Model of an ion on sidebands of two modes: which of two sectors lies lower

A doublet (σz = ±1, σ₊ = σ₋† = |↑⟩⟨↓|) couples to untruncated oscillators a and b. In units of a's quantum,
H = a†a + b†b + σz + 0.4(a²σ₊ + a†²σ₋) + (b†σ₊ + bσ₋).
E₁ is the lowest energy among the states that H connects to |0,0,↓⟩ (no quanta in a, none in b), and E₂ the same for |0,1,↓⟩. Enclose E₂ − E₁.

Bounds are rounded outwards (lower ones down, upper ones up), and pivots are rounded down. Gaps come from the printed numbers.

First sector. a²σ₊ annihilates |0,0,↓⟩, and b†σ₊ and a†²σ₋ alternately generate |0,0,↓⟩, |0,1,↑⟩, |2,1,↓⟩, |2,2,↑⟩, |4,2,↓⟩, …. In this chain d(n) = ⟨n|H|n⟩ and β(n) = ⟨n−1|H|n⟩², counting sites from 0.
|2j,j,↓⟩: d(2j) = 2j + j − 1 = 3j − 1, β(2j) = 0.16(2j)(2j−1).
|2j,j+1,↑⟩: d(2j+1) = 2j + (j+1) + 1 = 3j + 2, β(2j+1) = j+1.
Thus d = −1, 2, 2, 5, 5, 8, 8, 11, … and β = 0, 1, 0.32, 2, 1.92, 3, 4.8, 4, ….

Second sector. a²σ₊ annihilates |0,1,↓⟩, and b†σ₊ and a†²σ₋ alternately generate |0,1,↓⟩, |0,2,↑⟩, |2,2,↓⟩, |2,3,↑⟩, |4,3,↓⟩, ….
|2j,j+1,↓⟩: d(2j) = 2j + (j+1) − 1 = 3j, β(2j) = 0.16(2j)(2j−1).
|2j,j+2,↑⟩: d(2j+1) = 2j + (j+2) + 1 = 3j + 3, β(2j+1) = j+2.
Thus d = 0, 3, 3, 6, 6, 9, 9, 12, … and β = 0, 2, 0.32, 3, 1.92, 4, 4.8, 5, ….

In the first sector, ψ = (20, −6, 1) has Σψ² = 437 and Σdψ² = −400 + 72 + 2 = −326, and the links subtract 2(120√1 + 6√0.32) ≥ 246.78, so ⟨H⟩ ≤ (−326 − 246.78)/437 ≤ −1.31. For any weight q > 0, a link can lower the energy by at most qψ(n)² + (β/q)ψ(n−1)², by a completed square. So H ≥ diag R, with R(n) = d(n) − q(n) − β(n+1)/q(n+1) and q(0) = 0. In the second sector, q(2j) = 1.25(2j) and q(2j+1) = 2(j+2) give
R(2j) = 3j − 1.25(2j) − 0.5 = 0.5j − 0.5,
R(2j+1) = 3j + 3 − 2(j+2) − 0.128(2j+1) = 0.744j − 1.128.
Beyond site 3, R(n) ≥ R(5) = 0.36 ≥ x = −0.577, so there the pivots of H − x, eliminated inwards by p(n) = d(n) − x − β(n+1)/p(n+1), are at least q(n). From q(4) = 5, rounding down:
p(3): 6.577 − 1.92/5 → 6.193
p(2): 3.577 − 3/6.193 → 3.092
p(1): 3.577 − 0.32/3.092 → 3.473
p(0): 0.577 − 2/3.473 → 0.001
All are positive, so E₂ ≥ −0.577 > −1.31 ≥ E₁.

Conversely, for E₂, ψ = (50, −20, 4, −1) has Σψ² = 2917 and Σdψ² = 1200 + 48 + 6 = 1254, and the links subtract 2(1000√2 + 80√0.32 + 4√3) ≥ 2932.7, so ⟨H⟩ ≤ (1254 − 2932.7)/2917 ≤ −0.575. For E₁, q(2j) = 1.25(2j) and q(2j+1) = 2.5(j+1) give
R(2j) = 3j − 1 − 1.25(2j) − 0.4 = 0.5j − 1.4,
R(2j+1) = 3j + 2 − 2.5(j+1) − 0.128(2j+1) = 0.244j − 0.628.
Beyond site 3, R(n) ≥ R(4) = −0.4 ≥ x = −1.314, and from q(4) = 5:
p(3): 6.314 − 1.92/5 → 5.93
p(2): 3.314 − 2/5.93 → 2.976
p(1): 3.314 − 0.32/2.976 → 3.206
p(0): 0.314 − 1/3.206 → 0.002
Hence 0.733 ≤ E₂ − E₁ ≤ −0.575 + 1.314 = 0.739.

With more digits, and the two gaps' sum relative to the splitting of about 0.736:
last site kept | E₁ | E₂ | both gaps/splitting | decided | time
1 | [−1.314, −1.302] | [−0.580, −0.561] | 0.042 | yes | 10 ms
2 | [−1.3123, −1.3110] | [−0.5761, −0.5739] | 0.0048 | yes | 6 ms
3 | [−1.312063, −1.311997] | [−0.57597, −0.57582] | 2.9e-4 | yes | 9 ms
4 | [−1.3120517, −1.3120480] | [−0.5759372, −0.5759284] | 1.7e-5 | yes | 7 ms
So 0.736110 ≤ E₂ − E₁ ≤ 0.736124 from the last row, against 1 without the coupling. The last row's upper states have ⟨a†a⟩ ≈ 0.00676, ⟨b†b⟩ ≈ 0.0920 and ⟨σz⟩ ≈ −0.823, against ⟨a†a⟩ ≈ 0.0102, ⟨b†b⟩ ≈ 1.15 and ⟨σz⟩ ≈ −0.716 (uncertified).

With the couplings scaled by λ:
λ | E₂ − E₁
0.25 | [0.979, 0.980]
0.5 | [0.922, 0.923]
0.75 | [0.837, 0.838]
1 | [0.736, 0.737]
1.25 | [0.625, 0.626]
1.5 | [0.510, 0.511]
2 | [0.280, 0.281]